Pair creation of bosons on a graph of six sites and seven bonds

The a are boson annihilation operators. Enclose the lowest eigenvalue E₀ of
  (a) H = 9a₁†a₁ + 9a₂†a₂ + 9a₃†a₃ + 9a₄†a₄ + 9a₅†a₅ + 9a₆†a₆ + (2a₁a₂ + 2a₁a₃ + 2a₂a₃ + 2a₂a₄ + 2a₃a₄ + 2a₄a₅ + 2a₄a₆ + h.c.)
  (b) H = 9a₁†a₁ + 9a₂†a₂ + 9a₃†a₃ + 8a₄†a₄ + 9a₅†a₅ + 9a₆†a₆ + (3a₁a₂ + 3a₁a₃ + a₂a₃ + a₂a₄ + a₃a₄ + a₄a₅ + a₄a₆ + h.c.)
  (c) H = 6a₁†a₁ + 6a₂†a₂ + 6a₃†a₃ + 6a₄†a₄ + 6a₅†a₅ + 6a₆†a₆ + (a₁a₂ + a₁a₃ + a₂a₃ + a₂a₄ + a₃a₄ + a₄a₅ + a₄a₆ + h.c.)

Bounds are rounded outwards (lower ones down, upper ones up). Percentages come from the rounded numbers as printed.

(a) Write |A|² for A†A, and share each pair term between the squares of its two sites:
  |8a₁ + a₂† + a₃†|² = 2 + 64a₁†a₁ + a₂†a₂ + a₃†a₃ + (8a₁a₂ + 8a₁a₃ + a₃†a₂ + h.c.)
  |a₁† + 8a₂ + a₃† + a₄†|² = 3 + a₁†a₁ + 64a₂†a₂ + a₃†a₃ + a₄†a₄ + (8a₁a₂ + a₃†a₁ + a₄†a₁ + 8a₂a₃ + 8a₂a₄ + a₄†a₃ + h.c.)
  |a₁† + a₂† + 8a₃ + a₄†|² = 3 + a₁†a₁ + a₂†a₂ + 64a₃†a₃ + a₄†a₄ + (a₂†a₁ + 8a₁a₃ + a₄†a₁ + 8a₂a₃ + a₄†a₂ + 8a₃a₄ + h.c.)
  |a₂† + a₃† + 8a₄ + a₅† + a₆†|² = 4 + a₂†a₂ + a₃†a₃ + 64a₄†a₄ + a₅†a₅ + a₆†a₆ + (a₃†a₂ + 8a₂a₄ + a₅†a₂ + a₆†a₂ + 8a₃a₄ + a₅†a₃ + a₆†a₃ + 8a₄a₅ + 8a₄a₆ + a₆†a₅ + h.c.)
  |a₄† + 8a₅|² = 1 + a₄†a₄ + 64a₅†a₅ + (8a₄a₅ + h.c.)
  |a₄† + 8a₆|² = 1 + a₄†a₄ + 64a₆†a₆ + (8a₄a₆ + h.c.)
Subtracting these from H with weights 1/8, 1/8, 1/8, 1/8, 1/8, 1/8 leaves R, where
  8R = −14 + 6a₁†a₁ + 5a₂†a₂ + 5a₃†a₃ + 4a₄†a₄ + 7a₅†a₅ + 7a₆†a₆ − (a₂†a₁ + a₃†a₁ + 2a₄†a₁ + 2a₃†a₂ + a₄†a₂ + a₅†a₂ + a₆†a₂ + a₄†a₃ + a₅†a₃ + a₆†a₃ + a₆†a₅ + h.c.).
The quadratic part of 8R is (1/4)|−2a₁ − a₂ − a₃ + 4a₄|² + (1/20)|10a₁ − 3a₂ − 3a₃|² + (1/7)|−a₂ − a₃ + 7a₅ − a₆|² + (4/21)|−a₂ − a₃ + 6a₆|² + (7/510)|17a₂ − 13a₃|² + (28/17)|a₃|², so E₀ ≥ −7/4 = −1.75.

For an upper bound, take (10 − a₁†a₂† − a₁†a₃† − a₂†a₃† − a₂†a₄† − a₃†a₄† − a₄†a₅† − a₄†a₆†)|0⟩. With amplitudes v₀ and vᵢⱼ, pair couplings g and frequencies ω, the energy is 2v₀Σ gᵢⱼvᵢⱼ + Σ (ωᵢ + ωⱼ)vᵢⱼ² over the squared norm. So ⟨H⟩ = [20·(−14) + 18 + 18 + 18 + 18 + 18 + 18 + 18]/107 = −154/107 ≤ −1.4392.

Hence −1.75 ≤ E₀ ≤ −1.4392, a gap of 22% of the trial energy's depth below the vacuum (at 0). Numerically (uncertified) E₀ ≈ −1.6781, so the upper bound has 77% of the slack.

(b) Take
  |16a₁ + 3a₂† + 3a₃†|² = 18 + 256a₁†a₁ + 9a₂†a₂ + 9a₃†a₃ + (48a₁a₂ + 48a₁a₃ + 9a₃†a₂ + h.c.)
  |3a₁† + 16a₂ + a₃† + a₄†|² = 11 + 9a₁†a₁ + 256a₂†a₂ + a₃†a₃ + a₄†a₄ + (48a₁a₂ + 3a₃†a₁ + 3a₄†a₁ + 16a₂a₃ + 16a₂a₄ + a₄†a₃ + h.c.)
  |3a₁† + a₂† + 16a₃ + a₄†|² = 11 + 9a₁†a₁ + a₂†a₂ + 256a₃†a₃ + a₄†a₄ + (3a₂†a₁ + 48a₁a₃ + 3a₄†a₁ + 16a₂a₃ + a₄†a₂ + 16a₃a₄ + h.c.)
  |a₂† + a₃† + 14a₄ + a₅† + a₆†|² = 4 + a₂†a₂ + a₃†a₃ + 196a₄†a₄ + a₅†a₅ + a₆†a₆ + (a₃†a₂ + 14a₂a₄ + a₅†a₂ + a₆†a₂ + 14a₃a₄ + a₅†a₃ + a₆†a₃ + 14a₄a₅ + 14a₄a₆ + a₆†a₅ + h.c.)
  |a₄† + 16a₅|² = 1 + a₄†a₄ + 256a₅†a₅ + (16a₄a₅ + h.c.)
  |a₄† + 16a₆|² = 1 + a₄†a₄ + 256a₆†a₆ + (16a₄a₆ + h.c.)
Subtracting these from H with weights 1/32, 1/32, 1/32, 1/28, 1/32, 1/32 leaves R, where
  224R = −326 + 98a₁†a₁ + 146a₂†a₂ + 146a₃†a₃ + 196a₄†a₄ + 216a₅†a₅ + 216a₆†a₆ − (21a₂†a₁ + 21a₃†a₁ + 42a₄†a₁ + 71a₃†a₂ + 7a₄†a₂ + 8a₅†a₂ + 8a₆†a₂ + 7a₄†a₃ + 8a₅†a₃ + 8a₆†a₃ + 8a₆†a₅ + h.c.).
Its quadratic part is diagonally dominant, hence nonnegative, so E₀ ≥ −163/112 ≥ −1.4554.

For an upper bound, take (14 − 2a₁†a₂† − 2a₁†a₃† − a₂†a₃† − a₂†a₄† − a₃†a₄† − a₄†a₅† − a₄†a₆†)|0⟩. So ⟨H⟩ = [28·(−17) + 18·4 + 18·4 + 18 + 17 + 17 + 17 + 17]/209 = −246/209 ≤ −1.1770.

Hence −1.4554 ≤ E₀ ≤ −1.1770, a gap of 24% of the trial energy's depth below the vacuum (at 0). Numerically E₀ ≈ −1.3839, so the upper bound has 74% of the slack.

(c) Take
  |10a₁ + a₂† + a₃†|² = 2 + 100a₁†a₁ + a₂†a₂ + a₃†a₃ + (10a₁a₂ + 10a₁a₃ + a₃†a₂ + h.c.)
  |a₁† + 10a₂ + a₃† + a₄†|² = 3 + a₁†a₁ + 100a₂†a₂ + a₃†a₃ + a₄†a₄ + (10a₁a₂ + a₃†a₁ + a₄†a₁ + 10a₂a₃ + 10a₂a₄ + a₄†a₃ + h.c.)
  |a₁† + a₂† + 10a₃ + a₄†|² = 3 + a₁†a₁ + a₂†a₂ + 100a₃†a₃ + a₄†a₄ + (a₂†a₁ + 10a₁a₃ + a₄†a₁ + 10a₂a₃ + a₄†a₂ + 10a₃a₄ + h.c.)
  |a₂† + a₃† + 10a₄ + a₅† + a₆†|² = 4 + a₂†a₂ + a₃†a₃ + 100a₄†a₄ + a₅†a₅ + a₆†a₆ + (a₃†a₂ + 10a₂a₄ + a₅†a₂ + a₆†a₂ + 10a₃a₄ + a₅†a₃ + a₆†a₃ + 10a₄a₅ + 10a₄a₆ + a₆†a₅ + h.c.)
  |a₄† + 10a₅|² = 1 + a₄†a₄ + 100a₅†a₅ + (10a₄a₅ + h.c.)
  |a₄† + 10a₆|² = 1 + a₄†a₄ + 100a₆†a₆ + (10a₄a₆ + h.c.)
Subtracting these from H with weights 1/20, 1/20, 1/20, 1/20, 1/20, 1/20 leaves R, where
  20R = −14 + 18a₁†a₁ + 17a₂†a₂ + 17a₃†a₃ + 16a₄†a₄ + 19a₅†a₅ + 19a₆†a₆ − (a₂†a₁ + a₃†a₁ + 2a₄†a₁ + 2a₃†a₂ + a₄†a₂ + a₅†a₂ + a₆†a₂ + a₄†a₃ + a₅†a₃ + a₆†a₃ + a₆†a₅ + h.c.).
Its quadratic part is diagonally dominant, hence nonnegative, so E₀ ≥ −7/10 = −0.7.

For an upper bound, take (12 − a₁†a₂† − a₁†a₃† − a₂†a₃† − a₂†a₄† − a₃†a₄† − a₄†a₅† − a₄†a₆†)|0⟩. So ⟨H⟩ = [24·(−7) + 12 + 12 + 12 + 12 + 12 + 12 + 12]/151 = −84/151 ≤ −0.5562.

Hence −0.7 ≤ E₀ ≤ −0.5562, a gap of 26% of the trial energy's depth below the vacuum (at 0). Numerically E₀ ≈ −0.6070, so the lower bound has 65% of the slack.